Effective mass along ∇z from the ground state's density, in a body-centred tetragonal lattice with space group I422

In the infinite continuum, H = −∇² + (∇²√ρ)/√ρ has ground state √ρ, where

ρ = 1 + 0.25 C₁ + 0.6 C₂
C₁ = cos x cos z + cos y cos z
C₂ = sin 2x sin y sin z − sin x sin 2y sin z

The coordinates are the phases of the reciprocal basis vectors, in which ∇² = ∂x² + ∂y² + 0.75∂z². For small k along ∇z the lowest band is φ|k|². Bound φ = m/m*, which is also a mean-field condensate's superfluid fraction at this density.

Bounds are rounded outwards (lower ones down, upper ones up). Percentages come from the printed numbers.

For periodic u, the state √ρ exp(iκ(z + u)) has energy κ²J, where J = ⟨ρ|∇(z + u)|²⟩ is a mean over the cell. The best u is exact to order κ², so φ = min J/0.75. Subdividing the cell proves 0.07 ≤ ρ ≤ 1.93, so φ ≥ 0.07. By Cauchy–Schwarz, any conserved current also gives a lower bound. A uniform one gives φ ≥ 1/⟨1/ρ⟩ ≥ 0.82, and straight streamlines (Leggett) the mean of each line's harmonic mean, φ ≥ 0.85. At fixed z, ρ averages to 1, so no u(z) improves on φ ≤ 1.

Any u has a residual r = ∇·ρ∇(z + u), and correcting it would lower J by exactly ⟨r (−∇·ρ∇)⁻¹ r⟩. Replacing ρ there by its extremes puts the minimum between J − R/0.07 and J − R/1.93, where R = ⟨r (−∇²)⁻¹ r⟩. These eleven waves are needed, with −∇²f = tf:

wave | t | mean square
f₁ = cos x sin z + cos y sin z | 1.75 | 1/2
f₂ = sin 2x sin y cos z − sin x sin 2y cos z | 5.75 | 1/4
f₃ = sin 2z | 3 | 1/2
f₄ = cos x cos y sin 2z | 5 | 1/8
f₅ = cos 2x sin 2z + cos 2y sin 2z | 7 | 1/2
f₆ = sin 3x sin y − sin x sin 3y | 10 | 1/2
f₇ = sin 3x sin y cos 2z − sin x sin 3y cos 2z | 13 | 1/4
f₈ = cos 3x cos y sin 2z + cos x cos 3y sin 2z | 13 | 1/4
f₉ = cos 4x sin 2z + cos 4y sin 2z | 19 | 1/2
f₁₀ = cos 3x cos 3y sin 2z | 21 | 1/8
f₁₁ = cos 4x cos 2y sin 2z + cos 2x cos 4y sin 2z | 23 | 1/4

∇z·∇C₁ = −0.75 f₁ and ∇z·∇C₂ = 0.75 f₂. So u = 0 has r = −0.1875 f₁ + 0.45 f₂ and R = 0.1875²×(1/2)/1.75 + 0.45²×(1/4)/5.75 ≈ 0.01885, giving 0.640 ≤ φ ≤ 0.987, which gains nothing from below. Next vary u in f₁ and f₂.

−∇·(C₁∇f₁) = (3/4) f₃ + (5/2) f₄ + (7/8) f₅
−∇·(C₂∇f₁) = (3/4) f₆ − (9/8) f₇
−∇·(C₁∇f₂) = (7/4) f₆ + (17/8) f₇
−∇·(C₂∇f₂) = (3/8) f₃ − (5/8) f₄ − (7/16) f₅ + (13/8) f₈ − (19/16) f₉ − (21/8) f₁₀ + (23/16) f₁₁

With coefficients c₁ and c₂, J = 0.75 + 0.1875 c₁ − 0.225 c₂ + 0.875 c₁² + 1.4375 c₂². Near its minimum, u = −0.11 f₁ + 0.08 f₂ has J ≈ 0.7312 and
r = 0.005 f₁ − 0.01 f₂ + 0.002625 f₃ + 0.09875 f₄ + 0.0450625 f₅ + 0.0145 f₆ − 0.11675 f₇ − 0.078 f₈ + 0.057 f₉ + 0.126 f₁₀ − 0.069 f₁₁.
Then R ≈ 0.00102 (its largest parts being 26% from f₇, 24% from f₄ and 14% from f₅), so 0.955 ≤ φ ≤ 0.975. The best u has the symmetry of ∇z·∇ρ, and all such waves up to a cutoff give:

symmetrized waves in u | J/0.75 ≤ | φ ≥ | φ ≤ | width/(1 − φ) | time
5 with t ≤ 5.75 | 0.975 | 0.960 | 0.975 | 56% | 0.9 ms
12 with t ≤ 11.75 | 0.975 | 0.962 | 0.974 | 45% | 0.7 ms
28 with t ≤ 20 | 0.9737 | 0.9698 | 0.9736 | 14% | 0.9 ms
65 with t ≤ 35.75 | 0.97334 | 0.97287 | 0.97332 | 1.7% | 1 ms
147 with t ≤ 61.75 | 0.973296 | 0.973194 | 0.973293 | 0.37% | 2 ms
324 with t ≤ 103.75 | 0.973285 | 0.973270 | 0.973285 | 0.056% | 6 ms
510 with t ≤ 143 | 0.9732833 | 0.9732786 | 0.9732832 | 0.017% | 12 ms

So 1.0274501 ≤ m*/m ≤ 1.0274551. Second order in ρ − 1 gives 1 − 0.01885/0.75, which is provably too high, by about 5.9% of 1 − φ. Along ∇x, φ lies in [0.9465, 0.9470], so that direction is heavier.

Changing the modulation gives:

ρ | second order | certified φ
1 + 0.125 C₁ + 0.3 C₂ | 0.9937 | [0.9936, 0.9937]
1 + 0.6 C₂ | 0.9883 | [0.9874, 0.9876]
1 + 0.25 C₁ | 0.9866 | [0.9862, 0.9863]